A ring of 23 squares around 1/3 of a flux quantum

· · · A · ·
B C D E F G
H I J ○ K ·
L M ○ ○ N ·
O P Q R S T
· · U V W ·

A flux f = 1/3 threads the hole ○, and the lettered unit squares are field-free, with Neumann walls. Bound the lowest eigenvalue λ₁ of the continuum magnetic Laplacian.

Bounds, including those on the difference between two levels, are rounded outwards (lower ones down, upper ones up). Gaps and that difference come from the printed bounds.

For an upper bound, let ψ have constant modulus, and let its phase change only across the strips from the hole to the outside: K and N of length 1; AE, DJ, LM, QU and RV of length 2; HIJ of length 3. They cross at right angles in J, and add like resistors, to Σ1/length = 29/6, so λ₁ ≤ (2π/3)²/(23×29/6) ≤ 0.0395.

From below, split ψ into its means on the squares and a remainder, which costs at least π². That gives 1/λ₁ ≤ 1/a + 1/π², where a is the lowest level of the squares' graph Laplacian, with the phase 2π/3 on PQ. Less 0.0195, that matrix has these Gaussian pivots:

square | neighbours | diagonal | pivot
A | E | 0.9805 | 0.981
B | C H | 1.9805 | 1.980
C | B D I | 2.9805 | 2.476
D | C E J | 2.9805 | 2.577
E | A D F | 2.9805 | 1.572
F | E G K | 2.9805 | 2.345
G | F | 0.9805 | 0.554
H | B I L | 2.9805 | 2.351
I | C H J M | 3.9805 | 2.828
J | D I | 1.9805 | 0.874
K | F N | 1.9805 | 1.161
L | H M O | 2.9805 | 2.352
M | I L P | 2.9805 | 1.603
N | K S | 1.9805 | 1.094
O | L P | 1.9805 | 1.340
P | M O Q | 2.9805 | 0.946
Q | P R U | 2.9805 | 1.923
R | Q S V | 2.9805 | 2.461
S | N R T W | 3.9805 | 2.624
T | S | 0.9805 | 0.599
U | Q V | 1.9805 | 1.329
V | R U W | 2.9805 | 1.308
W | S V | 1.9805 | 0.00074

All 23 are positive, so a > 0.0195 and λ₁ ≥ 0.0194. On Crouzeix–Raviart triangles of diameter h:

h | edges | Liu's bound | linear Ritz | gap/Ritz | time
1 | 155 | 0.0212 | 0.0269 | 21% | 20 ms
1/2 | 586 | 0.0227 | 0.0251 | 9.6% | 50 ms
1/4 | 2276 | 0.02339 | 0.02431 | 3.8% | 80 ms
1/8 | 8968 | 0.02366 | 0.02403 | 1.5% | 0.4 s

Given Liu's bound on a higher level, Lehmann–Goerisch with quartic elements encloses two.

f | graph bound | given | λ₁ | λ₂ | strips' bound
1/16 | 0.000706 | λ₃ ≥ 0.24 | 0.0008635 to 0.0008637 | 0.1740 to 0.1741 | 3π²/21344 ≤ 0.00139
1/8 | 0.00281 | λ₃ ≥ 0.257 | 0.003446 to 0.003447 | 0.1580 to 0.1581 | 3π²/5336 ≤ 0.00555
1/4 | 0.0110 | λ₃ ≥ 0.294 | 0.01363 to 0.01364 | 0.1218 to 0.1219 | 3π²/1334 ≤ 0.0222
1/3 | 0.0194 | λ₃ ≥ 0.316 | 0.02384 to 0.02385 | 0.09906 to 0.09908 | 8π²/2001 ≤ 0.0395
3/8 | 0.0242 | λ₃ ≥ 0.325 | 0.02975 to 0.02976 | 0.08866 to 0.08868 | 27π²/5336 ≤ 0.0500
7/16 | 0.0315 | λ₃ ≥ 0.334 | 0.03879 to 0.03881 | 0.07525 to 0.07527 | 147π²/21344 ≤ 0.0680
1/2 | 0.0358 | λ₃ ≥ 0.338 | 0.04396 to 0.04397 | 0.06863 to 0.06864 | 6π²/667 ≤ 0.0888

At f = 1/2 they avoid crossing by 0.0246 to 0.0247, and the lower quartic state has these probabilities, in percent and uncertified:

  ·   ·   · 2.7   ·   ·
7.2 6.4 4.8 2.5 0.9 0.7
7.3 6.7 5.8   ○ 0.1   ·
7.4 7.0   ○   ○ 0.7   ·
7.3 6.6 5.2 3.7 2.4 2.3
  ·   · 4.9 4.1 3.3   ·